Limits on short-range order in an alloy on the square lattice

The infinite square lattice consists of the integer points (x, y), with metric R² = x² + y². A fraction θ of the sites hold solute atoms (n = 1), and the rest host atoms (n = 0). Each symmetry class of pairs has a mean P = ⟨nᵢnⱼ⟩ and a Warren–Cowley parameter α = (P − θ²)/(θ − θ²).

class | R² | example | pairs per site
1 | 1 | (0,0) to (1,0) | 2
2 | 2 | (0,0) to (1,1) | 2
4 | 5 | (0,0) to (2,1) | 4
5 | 8 | (0,0) to (2,2) | 2

Bound α₅ from both sides, over all arrangements with (θ, α₁, α₂, α₄) = (1/2, −0.3, 0.3, 0.25), (2/5, 0.15, −0.2, −0.1), (1/5, −0.1, 0.75, −0.15), (1/5, −0.25, −0.15, 0.15), (1/2, −0.9, 0.8, −0.9), (1/6, 0.8, 0.6, 0.7), (2/5, 0.5, 0.25, 0.2), (2/5, −0.35, −0.05, −0.05) or (2/5, −0.1, −0.05, 0.3).

An inequality that holds in every state of a small cluster can be averaged over all the cluster's symmetry images. That makes it a linear constraint on the moments (θ, P₁, P₂, P₄, P₅) in any configuration, periodic or not. Below, a, b, c, … are the values on a cluster's sites, in order, and brackets give the classes of their pairs. Coexisting domains of periodic structures attain any weighted mean of their moments.

For (1/2, −0.3, 0.3, 0.25), P = (1 + α)/4.
Trivially P₁ ≥ 0, so α₁ ≥ −1. Let I be solute atoms only where x + y ≡ 0 mod 2 (2-site √2×√2 cell), with moments (1/2, 0, 1/2, 0, 1/2). Pure I attains it.
On the pair a (0,0), b (1,0) [in class 1], L₁ = ⟨b(1−a)⟩ = θ − P₁ ≥ 0.
P₁ = θ − L₁ ≤ 1/2, so α₁ ≤ 1. Let II be the pure host, with moments (0, 0, 0, 0, 0). Let III be the pure solute, with moments (1, 1, 1, 1, 1). The mixture (1/2) II + (1/2) III attains it.

Now fix α₁ = −0.3, so that P₁ = 7/40.
On the right triangle a (0,0), b (1,0), c (0,1) [ab, ac in class 1; bc in 2], the integer N = a+b+c has ⟨N⟩ = 3θ and ⟨N²⟩ = 3θ + 4P₁ + 2P₂, so (N−1)(N−2) ≥ 0 gives L₂ = 1 − 3θ + 2P₁ + P₂ ≥ 0.
P₂ = 3θ + L₂ − 1 − 2P₁ ≥ 3/20, so α₂ ≥ −2/5. Let IV be solute atoms only where y ≡ 0 mod 2 (2-site cell), with moments (1/2, 1/4, 0, 1/4, 1/2). The mixture (3/10) I + (7/10) IV attains it.
On (0,0), (1,1) [in class 2], L₃ = ⟨a(1−b)⟩ = θ − P₂ ≥ 0.
P₂ = θ − L₃ ≤ 1/2, so α₂ ≤ 1. The mixture (7/40) II + (13/20) I + (7/40) III attains it.

Now fix α₂ = 0.3, so that P₁ = 7/40 and P₂ = 13/40.
On (0,0), (2,1), (1,2) [bc in 2; ab, ac in 4], (a+b+c−1)(a+b+c−2) ≥ 0 gives L₄ = 1 − 3θ + P₂ + 2P₄ ≥ 0.
P₄ = (3θ + L₄ − 1 − P₂)/2 ≥ 7/80, so α₄ ≥ −13/20. Let V be solute atoms only where y ≡ 0, 1 mod 4 (4-site cell), with moments (1/2, 3/8, 1/4, 1/8, 0). The mixture (19/40) I + (7/40) IV + (7/20) V attains it.
On (0,0), (1,0), (2,1) [ab in 1; bc in 2; ac in 4], (a+b−c)(a+b−c−1) ≥ 0 gives L₅ = θ + P₁ − P₂ − P₄ ≥ 0.
P₄ = θ + P₁ − P₂ − L₅ ≤ 7/20, so α₄ ≤ 2/5. Let VI be solute atoms only where 2x + y ≡ 0, 1 mod 4 (4-site cell), with moments (1/2, 1/8, 1/4, 3/8, 0). The mixture (7/80) II + (1/8) I + (7/10) VI + (7/80) III attains it.

Now fix α₄ = 0.25, so that P₁ = 7/40, P₂ = 13/40 and P₄ = 5/16.
On (0,0), (1,1), (2,2) [ab, bc in 2; ac in 5], (a−b+c)(a−b+c−1) ≥ 0 gives L₆ = θ − 2P₂ + P₅ ≥ 0.
P₅ = 2P₂ + L₆ − θ ≥ 3/20, so α₅ ≥ −2/5. The mixture (11/160) II + (13/80) I + (5/8) VI + (3/40) V + (11/160) III attains it.
On (0,0), (1,0), (2,2) [ab in 1; bc in 4; ac in 5], (a+b−c)(a+b−c−1) ≥ 0 gives L₇ = θ + P₁ − P₄ − P₅ ≥ 0.
P₅ = θ + P₁ − P₄ − L₇ ≤ 29/80, so α₅ ≤ 9/20. Let VII be solute atoms only where x − y ≡ 0 mod 3 (3-site cell), with moments (1/3, 0, 1/6, 1/6, 1/6). Let VIII be host atoms only where x − y ≡ 0 mod 3 (3-site cell), with moments (2/3, 1/3, 1/2, 1/2, 1/2). The mixture (15/32) VII + (1/16) I + (3/40) IV + (57/160) VIII + (3/80) III attains it. These bounds on α₅ span 43% of a lone pair's range, −1 to 1.

For (2/5, 0.15, −0.2, −0.1), P = (4 + 6α)/25, so P₁ = 49/250, P₂ = 14/125 and P₄ = 17/125.
Trivially P₅ ≥ 0, so α₅ ≥ −2/3. Let IX be solute atoms only where 3x + y ≡ 0, 1 mod 6 (6-site cell), with moments (1/3, 1/12, 0, 1/6, 0). Let X be solute atoms only where y ≡ 0 mod 3 (3-site cell), with moments (1/3, 1/6, 0, 0, 0). Let XI be solute atoms only where 3x + 2y ≡ 0, 1, 4, 7, 8 mod 12 (12-site cell), with moments (5/12, 1/12, 1/6, 5/24, 0). The mixture (11/875) II + (66/175) IX + (102/875) X + (24/175) XI + (312/875) V attains it.
On the sites of L₇, (b+c−a)(b+c−a−1) ≥ 0 gives L₈ = θ − P₁ + P₄ − P₅ ≥ 0.
P₅ = θ − P₁ + P₄ − L₈ ≤ 17/50, so α₅ ≤ 3/4. Let XII be solute atoms only at (0,0), with periods (2,0), (0,2) (4-site 2×2 cell), with moments (1/4, 0, 0, 0, 1/4). Let XIII be solute atoms only where 3x + 2y ≡ 0, 1, 3, 10 mod 12 (12-site cell), with moments (1/3, 1/6, 1/12, 1/24, 1/6). Let XIV be solute atoms only where x − y ≡ 0, 1, 2 mod 6 (6-site cell), with moments (1/2, 1/3, 1/3, 1/6, 1/3). The mixture (3/50) II + (31/125) XII + (6/125) XIII + (8/25) IV + (81/250) XIV only reaches 89/120. These bounds on α₅ span 85% of a lone pair's range, −2/3 to 1.

For (1/5, −0.1, 0.75, −0.15), P = (1 + 4α)/25, so P₁ = 3/125, P₂ = 4/25 and P₄ = 2/125.
P₅ = 2P₂ + L₆ − θ ≥ 3/25, so α₅ ≥ 1/2. Let XV be solute atoms only where 4x + y ≡ 0, 3 mod 8 (8-site cell), with moments (1/4, 0, 1/8, 0, 0). The mixture (13/25) II + (4/25) XV + (6/25) I + (3/125) VI + (7/125) V attains it.
P₅ = θ − P₁ + P₄ − L₈ ≤ 24/125, so α₅ ≤ 19/20. The mixture (71/125) II + (8/125) XII + (36/125) I + (4/125) IV + (6/125) XIV attains it. These bounds on α₅ span 36% of a lone pair's range, −1/4 to 1. They rule out α₅ = 0.

For (1/5, −0.25, −0.15, 0.15), P = (1 + 4α)/25, so P₁ = 0, P₂ = 2/125 and P₄ = 8/125.
Trivially P₅ ≥ 0, so α₅ ≥ −1/4. Let XVI be solute atoms only where 3x + y ≡ 0 mod 6 (6-site cell), with moments (1/6, 0, 0, 0, 0). Let XVII be solute atoms only where 2x + y ≡ 0 mod 4 (4-site cell), with moments (1/4, 0, 0, 1/8, 0). The mixture (3/25) II + (6/25) XVI + (64/125) XVII + (16/125) XV attains it.
On a (0,0), b (1,0), c (0,1), d (2,2) [ab, ac in 1; bc in 2; bd, cd in 4; ad in 5], N = a+b+c−d has ⟨N⟩ = 2θ and ⟨N²⟩ = 4θ + 4P₁ + 2P₂ − 4P₄ − 2P₅, so N(N−1) ≥ 0 gives L₉ = θ + 2P₁ + P₂ − 2P₄ − P₅ ≥ 0.
P₅ = θ + 2P₁ + P₂ − 2P₄ − L₉ ≤ 11/125, so α₅ ≤ 3/10. The mixture (29/125) II + (36/125) XII + (48/125) XVII + (12/125) VII attains it. These bounds on α₅ span 44% of a lone pair's range, −1/4 to 1.

For (1/2, −0.9, 0.8, −0.9), P = (1 + α)/4, so P₁ = 1/40, P₂ = 9/20 and P₄ = 1/40.
On a (1,0), b (2,0), c (0,1), d (1,1), e (0,2) [ab, ad, cd, ce in 1; ac, bd, de in 2; ae, bc in 4; be in 5], N = a+b+c+d+e has ⟨N⟩ = 5θ and ⟨N²⟩ = 5θ + 8P₁ + 6P₂ + 4P₄ + 2P₅, so (N−2)(N−3) ≥ 0 gives L₁₀ = 3 − 10θ + 4P₁ + 3P₂ + 2P₄ + P₅ ≥ 0.
P₅ = 10θ + L₁₀ − 3 − 4P₁ − 3P₂ − 2P₄ ≥ 1/2, so α₅ ≥ 1. The mixture (9/10) I + (1/10) IV attains it.
P₅ = θ + P₁ − P₄ − L₇ ≤ 1/2, so α₅ ≤ 1. The mixture (9/10) I + (1/10) IV attains it. That forces α₅ = 1.

For (1/6, 0.8, 0.6, 0.7), P = (1 + 5α)/36, so P₁ = 5/36, P₂ = 1/9 and P₄ = 1/8.
On the sites of L₁₀, N = b+d+e−a−c has ⟨N⟩ = θ and ⟨N²⟩ = 5θ − 8P₁ + 6P₂ − 4P₄ + 2P₅, so N(N−1) ≥ 0 gives L₁₁ = 2θ − 4P₁ + 3P₂ − 2P₄ + P₅ ≥ 0.
P₅ = 4P₁ + 2P₄ + L₁₁ − 2θ − 3P₂ ≥ 5/36, so α₅ ≥ 4/5. The mixture (3/4) II + (1/12) X + (1/18) IV + (1/9) III attains it.
On a (0,0), b (1,0), c (0,1), d (1,1), e (2,2) [ab, ac, bd, cd in 1; ad, bc, de in 2; be, ce in 4; ae in 5], N = b+c+e−a−d has ⟨N⟩ = θ and ⟨N²⟩ = 5θ − 8P₁ + 2P₂ + 4P₄ − 2P₅, so N(N−1) ≥ 0 gives L₁₂ = 2θ − 4P₁ + P₂ + 2P₄ − P₅ ≥ 0.
P₅ = 2θ − 4P₁ + P₂ + 2P₄ − L₁₂ ≤ 5/36, so α₅ ≤ 4/5. The mixture (55/72) II + (1/12) IV + (1/18) V + (7/72) III attains it. That forces α₅ = 4/5.

For (2/5, 0.5, 0.25, 0.2), P = (4 + 6α)/25, so P₁ = 7/25, P₂ = 11/50 and P₄ = 26/125.
On a (−1,−1), b (0,−1), c (−1,0), d (0,0), e (1,0), f (0,1), g (1,1), k (2,1), l (1,2), m (2,2), add these lines, whose means follow the arrows:
  a + b + c + d + e + f + g + k + l + m → 10θ
  −(bd + cd + de + df + eg + fg + gk + gl) − 2(ab + ac + km + lm) → −16P₁
  2dg + ad + bc + be + cf + ek + fl + gm + kl → 10P₂
  −(ae + af + em + fm) − 2(bg + cg + dk + dl) → −12P₄
  3(ag + dm) + bk + cl → 8P₅
Over 2¹⁰ states the least sum is 0, so L₁₃ = 5θ − 8P₁ + 5P₂ − 6P₄ + 4P₅ ≥ 0.
P₅ = (8P₁ + 6P₄ + L₁₃ − 5θ − 5P₂)/4 ≥ 97/1000, so α₅ ≥ −21/80. Let XVIII be solute atoms only where 6x + 5y ≡ 0, 1, 3, 4, 7, 8, 10, 13, 14, 17, 20, 21, 24, 26, 27 mod 30 (30-site cell), with moments (1/2, 13/60, 1/5, 7/20, 1/10). The mixture (129/500) II + (9/125) IX + (9/50) XVIII + (51/125) V + (41/500) III only reaches −1/4.
P₅ = 2θ − 4P₁ + P₂ + 2P₄ − L₁₂ ≤ 79/250, so α₅ ≤ 13/20. The mixture (36/125) II + (27/125) IV + (9/25) XIV + (6/125) V + (11/125) III attains it. These bounds on α₅ span 55% of a lone pair's range, −2/3 to 1.

For (2/5, −0.35, −0.05, −0.05), P = (4 + 6α)/25, so P₁ = 19/250, P₂ = 37/250 and P₄ = 37/250.
On a (0,−1), b (1,−1), c (−1,0), d (0,0), e (1,0), f (2,0), g (−1,1), k (0,1), l (1,1), m (2,1), o (0,2), p (1,2), add:
  −2e − 4(a + b + d + f + l + m) − 6(c + g + k + o + p) → −56θ
  4(cg + op) + 3(gk + ko) + 2(ab + ad + cd + fm + lm + lp) + be + de + dk + ef + el + kl → 32P₁
  3(ck + kp) + 2(bd + dg + fl + go + lo) + ac + ae + em + mp → 20P₂
  2(bc + co + fp + gp) + af + ag + al + bk + bm + dm + fk + mo → 16P₄
  2(am + bg + cp + fo) → 8P₅
Over 2¹² states the least sum is −14, so L₁₄ = 7 − 28θ + 16P₁ + 10P₂ + 8P₄ + 4P₅ ≥ 0.
P₅ = (28θ + L₁₄ − 7 − 16P₁ − 10P₂ − 8P₄)/4 ≥ 2/25, so α₅ ≥ −1/3. Let XIX be solute atoms only where 3x + y ≡ 0, 2 mod 6 (6-site cell), with moments (1/3, 0, 1/6, 0, 1/6). Let XX be solute atoms only where 5x + y ≡ 0, 2, 4, 7 mod 10 (10-site cell), with moments (2/5, 1/10, 1/10, 1/10, 1/5). The mixture (18/125) XIX + (7/25) XX + (72/125) XI attains it.
P₅ = θ + P₁ − P₄ − L₇ ≤ 41/125, so α₅ ≤ 7/10. The mixture (14/125) XII + (54/125) VII + (19/125) I + (38/125) IV attains it. These bounds on α₅ span 62% of a lone pair's range, −2/3 to 1.

For (2/5, −0.1, −0.05, 0.3), P = (4 + 6α)/25, so P₁ = 17/125, P₂ = 37/250 and P₄ = 29/125.
Trivially P₅ ≥ 0, so α₅ ≥ −2/3. The mixture (57/625) II + (186/625) IX + (36/625) XI + (253/625) VI + (93/625) V attains it.
On a cluster of 16 sites, optimized weights (not listed), checked on all 2¹⁶ states, give L₁₅ = 90θ + 90P₁ + 37P₂ − 164P₄ − 53P₅ ≥ 0.
P₅ = (90θ + 90P₁ + 37P₂ − 164P₄ − L₁₅)/53 ≤ 3917/13250, so α₅ ≤ 599/1060. The mixture (21/250) II + (63/125) VII + (6/125) VI + (39/125) IV + (13/250) III only reaches 11/20. These bounds on α₅ span 74% of a lone pair's range, −2/3 to 1.

The searches whose results were kept took 2 s.